Anharmonic zero-point energy of ClCdBr

In dimensionless normal coordinates q ∈ ℝ⁴, without rotational and Coriolis terms, model ClCdBr by H = Σωᵢ(pᵢ² + qᵢ²)/2 + V₃ + V₄ + 0.01Σqᵢ⁶, with pᵢ = −i∂ᵢ. In cm⁻¹, ω₁ = 381 (Cd–Cl stretch), ω₂ = 237 (Cd–Br stretch), ω₃ = 75 (bend) and ω₄ = 75 (bend), and

V₃ = −12q₁³ − 17q₁²q₂ + 5.5q₁q₂² + 12(q₁q₃² + q₁q₄²) − 7.2q₂³ + 6.8(q₂q₃² + q₂q₄²),
V₄ = 0.69q₁⁴ + 0.81q₁²q₂² − 2.4(q₁²q₃² + q₁²q₄²) + 0.31q₂⁴ − 0.63(q₂²q₃² + q₂²q₄²) + 0.28(q₃⁴ + q₄⁴) + 0.56q₃²q₄².

These are the leading terms, rounded, of a fit to B3LYP/def2-TZVPP gradients, and the sextic wall is added by hand. Bound the lowest eigenvalue E. All claims are about this model, not about experiment.

Bounds, including any figure marked "at least", are rounded outwards (lower ones down, upper ones up), and the threshold for t is rounded up. Widths and percentages come from the printed numbers.

The wall is needed. Without it, the potential along q = t(0, 1, 1, 0) is 156t² − 0.4t³ − 0.04t⁴, negative beyond t = 57.7, so a wave packet moved out there has arbitrarily low energy.

The harmonic ground state has energy 384, plus ¾(0.69 + 0.31 + 0.56) + ¼(0.81 − 4.8 − 1.26 + 0.56) = −0.0025 from V₄ and 0.075 from the wall. So E ≤ 384.0725. At second order, V₃'s mean slopes lower this by 3.25²/762 + 12.5²/474 = 0.34350, and its three-quantum states by 0.42567 (0.09449 from q₁³). The result, 383.30333, is no bound.

For polynomials Wᵢ(q), ‖(∂ᵢ + Wᵢ)ψ‖² ≥ 0 says that pᵢ² ≥ ∂ᵢWᵢ − Wᵢ². So E ≥ L if the potential plus Σωᵢ(∂ᵢWᵢ − Wᵢ²)/2 − L is a sum of squares. A semidefinite program finds W and Gram matrices of sizes 16, 8, 8 and 3, which are then made exact and checked. The slack is the distance from L to the best upper bound, 383.3016, relative to the 0.771 by which the harmonic state lies above that.

terms in Wᵢ | coefficients | L | slack | time
linear | 8 | 232.7 | 19500% | 200 ms
linear, and qᵢ², qᵢ³ | 14 | 351.4 | 4140% | 100 ms
any quadratic (without qᵢ³) | 22 | 331.7 | 6690% | 200 ms
cubic in qᵢ and one other mode | 42 | 383.227 | 9.7% | 200 ms
any cubic | 48 | 383.238 | 8.2% | 200 ms

Ritz's method gives E ≤ 383.731 with up to 2 quanta (15 states), 383.3027 with up to 4 quanta (70 states) and 383.3016 with up to 6 quanta (210 states). Up to 14 quanta change none of these digits.

The last certificate's largest terms are

W₁ ≈ 0.9986q₁ − 0.0357q₁q₂ − 0.0314q₁² + 0.0229q₃² + 0.0229q₄²
W₂ ≈ 1.0007q₂ − 0.0475 − 0.0303q₂² + 0.0171q₃² + 0.0171q₄²
W₃ ≈ 0.9971q₃ + 0.0444q₁q₃ + 0.0362q₂q₃ − 0.0119q₁²q₃ + 0.0022q₃³
W₄ ≈ 0.9971q₄ + 0.0444q₁q₄ + 0.0362q₂q₄ − 0.0119q₁²q₄ + 0.0022q₄³

To first order, −12q₁³ calls for 3·(−12)/1143 = −0.031 as the coefficient of q₁² in W₁; the optimum has −0.031. The dual program is a relaxation: it minimizes the energy over moments of q that obey just these inequalities. The next table gives the fall in L when one Wᵢ alone is kept linear, and uncertified moments for linear W / cubic W / the best Ritz state.

mode | loss | ⟨q⟩ | ⟨q²⟩ | ⟨q⁴⟩
1 (381) | 53 | −0.089 / 0.008 / 0.008 | 0.917 / 0.504 / 0.504 | 48.66 / 0.76 / 0.76
2 (237) | 12 | 0.017 / 0.053 / 0.053 | 0.630 / 0.505 / 0.505 | 24.73 / 0.76 / 0.77
3 (75) | 0.067 | 0 | 1.185 / 0.503 / 0.502 | 75.27 / 0.78 / 0.75
4 (75) | 0.067 | 0 | 1.185 / 0.503 / 0.502 | 75.27 / 0.78 / 0.75

Of the first row's slack, the second row (one-mode terms) removes 79%, and the fourth (those and pairs of modes) 99.950%. For this model of ClCdBr, 383.238 ≤ E ≤ 383.3016, a width of 0.017% of E. The harmonic value 384 is too high by at least 0.69, and the second-order one is too high by at least 0.0017. With the wall raised from 0.01, the same methods give [383.34, 383.46] (width 0.12) at 0.03 and [383.66, 383.98] (width 0.32) at 0.1.

Gaps and ratios use the printed bounds unless stated. Intermediate decimals and uncertified values are each rounded from full precision, but the second-order result uses the printed terms. The final lower bound is the row 'any cubic', and needs its whole certificate, not just the terms printed.